Temple's inequality for a well between two plateaus

(a) A particle on the line has H = −d²/dx² + V with V = 8 tanh⁴x + 4 tanh x (ħ²/2m = 1). E₀ is its lowest energy. Enclose E₀ from the mean and variance of H in simple states, with a proved bound on the next level.
(b) As in (a), with V = 12 tanh⁴x + 4 tanh x.

Bounds are rounded outwards (lower ones down, upper ones up), ρ is rounded down, and energy variances are rounded up. Gaps and percentages come from the rounded numbers as printed.

(a) Put t = tanh x ∈ (−1, 1), so that t′ = 1 − t² and V = 8t⁴ + 4t, which tends to 4 on the left and 12 on the right.

Let E₁ be the bottom of the rest of the spectrum. The Rosen–Morse potential V₀ = 88t²/9 + 32t/9 has levels eₙ = 88/9 − (8/3 − n)² − (256/81)/(8/3 − n)² while 8/3 − n > 4/3, and a continuum from 56/9. Since
  V − V₀ + 27/8 = 8t⁴ − 88t²/9 + 4t/9 + 27/8 = 8(t² − 5/8)² + (2/9)(t + 1)² + 1/36 ≥ 0
min–max gives E₁ ≥ 1319/225 − 27/8 = 4477/1800.

If E₁ ≥ ρ, then (H − E₀)(H − ρ) ≥ 0, so a state of mean energy η < ρ and variance σ² gives Temple's bounds η − σ²/(ρ − η) ≤ E₀ ≤ η. Take ρ = 39/16.

For ψ = φ = e^(−x) (sech x)^(5/2), (H − 3/2)ψ = (8t⁴ − 35t²/4 − t)φ. Averaging over the normalized φ², (n + 5)⟨tⁿ⁺¹⟩ = n⟨tⁿ⁻¹⟩ − 2⟨tⁿ⟩, so ⟨t⟩ = −2/5, ⟨t²⟩ = 3/10, ⟨t³⟩ = −1/5, ⟨t⁴⟩ = 13/80, ⟨t⁵⟩ = −1/8, ⟨t⁶⟩ = 17/160 and ⟨t⁸⟩ = 49/640. Then
  (ψ, (H − 3/2)ψ) = ⟨8t⁴ − 35t²/4 − t⟩ = 13/10 − 21/8 + 2/5 = −37/40
  ‖(H − 3/2)ψ‖² = ⟨64t⁸ − 140t⁶ − 16t⁵ + 1225t⁴/16 + 35t³/2 + t²⟩ = 49/10 − 119/8 + 2 + 3185/256 − 7/2 + 3/10 = 1621/1280
so η = 3/2 − 37/40 = 23/40 and σ² = 1621/1280 − (37/40)² = 2629/6400. Thus E₀ ≥ 23/40 − (2629/6400)/(39/16 − 23/40) = 845/2384 > 0.354.

So 0.354 ≤ E₀ ≤ 0.575, a gap of 11% of the zero-point energy (2.04). Numerically (uncertified) E₀ ≈ 0.5356. On the same scale the lower bound misses it by 8.9%, and the upper by 1.9%. With the numerical E₁ ≈ 3.591 for ρ, this state would give about 0.4388 (uncertified).

(b) Put t = tanh x ∈ (−1, 1), so that t′ = 1 − t² and V = 12t⁴ + 4t, which tends to 8 on the left and 16 on the right.

The Rosen–Morse potential V₀ = 12t² + 4t has levels eₙ = 12 − (3 − n)² − 4/(3 − n)² while 3 − n > √2, and a continuum from 8. Since
  V − V₀ + 3 = 12t⁴ − 12t² + 3 = 12(t² − 1/2)² ≥ 0
min–max gives E₁ ≥ 7 − 3 = 4.

Take ρ = 4.

For ψ = φ = e^(−x) sech³x, (H − 2)ψ = (12t⁴ − 12t² − 2t)φ. Averaging over the normalized φ², (n + 6)⟨tⁿ⁺¹⟩ = n⟨tⁿ⁻¹⟩ − 2⟨tⁿ⟩, so ⟨t⟩ = −1/3, ⟨t²⟩ = 5/21, ⟨t³⟩ = −1/7, ⟨t⁴⟩ = 1/9, ⟨t⁵⟩ = −5/63, ⟨t⁶⟩ = 5/77 and ⟨t⁸⟩ = 5/117. Then
  (ψ, (H − 2)ψ) = ⟨12t⁴ − 12t² − 2t⟩ = 4/3 − 20/7 + 2/3 = −6/7
  ‖(H − 2)ψ‖² = ⟨144t⁸ − 288t⁶ − 48t⁵ + 144t⁴ + 48t³ + 4t²⟩ = 80/13 − 1440/77 + 80/21 + 16 − 48/7 + 20/21 = 4076/3003
so η = 2 − 6/7 = 8/7 and σ² = 4076/3003 − (6/7)² < 0.623. Thus E₀ ≥ 8/7 − 0.623/(4 − 8/7) > 0.924.

So 0.924 ≤ E₀ ≤ 1.143, a gap of 9.1% of the zero-point energy (2.41). Numerically (uncertified) E₀ ≈ 1.0968. On the same scale the lower bound misses it by 7.2%, and the upper by 1.9%. With the numerical E₁ ≈ 5.210 for ρ, this state would give about 0.9897 (uncertified).